Relaxation rate of a birth–death process with stimulated and spontaneous emission

A count n = 0, 1, 2, … rises by one at rate b(n) = n(n − 1) + 4(n + 1) (pairwise autocatalysis + stimulated and spontaneous emission) and falls by one at rate d(n) = 0.1n(n − 1)(n − 2) + 20n/(n² + 4) (three-body loss + substrate-inhibited removal). Bound the generator's gap Δ, with no cut-off on n.

Bounds are rounded outwards (lower ones down, upper ones up), and the constant B in Hardy's inequality is rounded up. Percentages come from the printed bounds.

For any observable f, the differences f(n+1) − f(n) decay under a tridiagonal matrix whose row n is −d(n), a(n) = b(n) + d(n+1), −b(n+1). Constants drop out, so its lowest level is Δ. A positive trial vector with successive ratios v(n) gives Chen's Barta-type bound Δ ≥ inf κ(n), κ = a(n) − d(n)/v(n−1) − b(n+1)v(n).
With v = 1, κ = (3n⁶ − 17n⁵ − 59n⁴ − 263n³ − 684n² − 980n)/[10(n² + 2n + 5)(n² + 4)], and runs 0, −5, −506/65, −573/65, −8.95, −245/29, −390/53, …. Its least value is at n = 4, and gives no bound.

From π(n+1)/π(n) = b(n)/d(n+1), the equilibrium π runs 0.000038, 0.000038, 0.000060, 0.00016, 0.00056, 0.0019, 0.0055, 0.014, 0.028, 0.049, 0.074, 0.098, 0.116, 0.124, 0.119, 0.105, 0.085, 0.064, 0.045, 0.030, 0.018, 0.011, …, with median 13. Hardy's inequality gives Δ ≥ 1/(4B), where B is the largest product of a tail's probability and the resistance Σ1/(πb) between it and the median. From the unrounded π, the largest on each side are 0.0000376 × 11509 for n ≤ 0 and 0.265 × 0.108 for n ≥ 16. So Δ ≥ 1/(4 × 0.433) ≥ 0.577.

To force κ ≥ x, take p(n) = b(n+1)v(n) from the pivots p(n) = a(n) − x − b(n)d(n)/p(n−1). Long values of b, d and a are shown to five digits, but used unrounded:
n | b | d | a | p at x = 1.79, rounded down | at 1.81, up
0 | 4 | 0 | 8 | 6.21 | 6.19
1 | 8 | 4 | 13 | 6.05 | 6.03
2 | 14 | 5 | 1249/65 | 5.85 | 5.8
3 | 22 | 339/65 | 28.4 | 6.99 | 6.81
4 | 32 | 6.4 | 1202/29 | 10.3 | 9.57
5 | 44 | 274/29 | 59 | 16.8 | 13.8
6 | 58 | 15 | 4327/53 | 28 | 16.8
7 | 74 | 1253/53 | 9346/85 | 45.6 | 4.01
8 | 92 | 3056/85 | 12284/85 | 70.1 | −682
9 | 112 | 4464/85 | 2417/13 | 100 | –
10 | 134 | 961/13 | 234.76 | 133 | –
11 | 158 | 100.76 | 10790/37 | 170 | –
12 | 184 | 4944/37 | 357.10 | 210 | –
13 | 212 | 173.10 | 431.8 | 255 | –
14 | 242 | 219.8 | 516.31 | – | –
As p(13) ≥ b(14), continue with v = 1. Then κ(14 + j) − 1.79 ≥ (30j⁶ + 2350j⁵ + 75531j⁴ + 1267148j³ + 11584109j² + 53709372j + 94897800)/[100(j² + 30j + 229)(j² + 28j + 200)] ≥ 0, so Δ ≥ 1.79. The pivot −682 shows that a finite block has a level at or below 1.81, so Δ ≤ 1.81.

The same two tests, with x optimized:
pivots kept | tail v | Δ ≥ | Δ ≤ | width over the best upper bound | seconds
3 | 1 | none | 2.71 | – | 0.2
6 | 1 | none | 1.834 | – | 0.2
9 | 1 | none | 1.8025 | – | 0.2
11 | 1 | 0.106 | 1.8003 | 94% | 0.2
14 | 1 | 1.7979 | 1.79950 | 0.089% | 0.2
17 | 1 | 1.79915 | 1.79930 | 0.0083% | 0.2
20 | 1 | 1.79923 | 1.79926 | 0.0017% | 0.2

So 1.79923 ≤ Δ ≤ 1.79926, a width of 0.0017% of the upper bound. Hardy reaches 32% of that bound. The test function n has ⟨b⟩/Var n ≈ 239.1/10.56, about 12.6 times that bound (uncertified).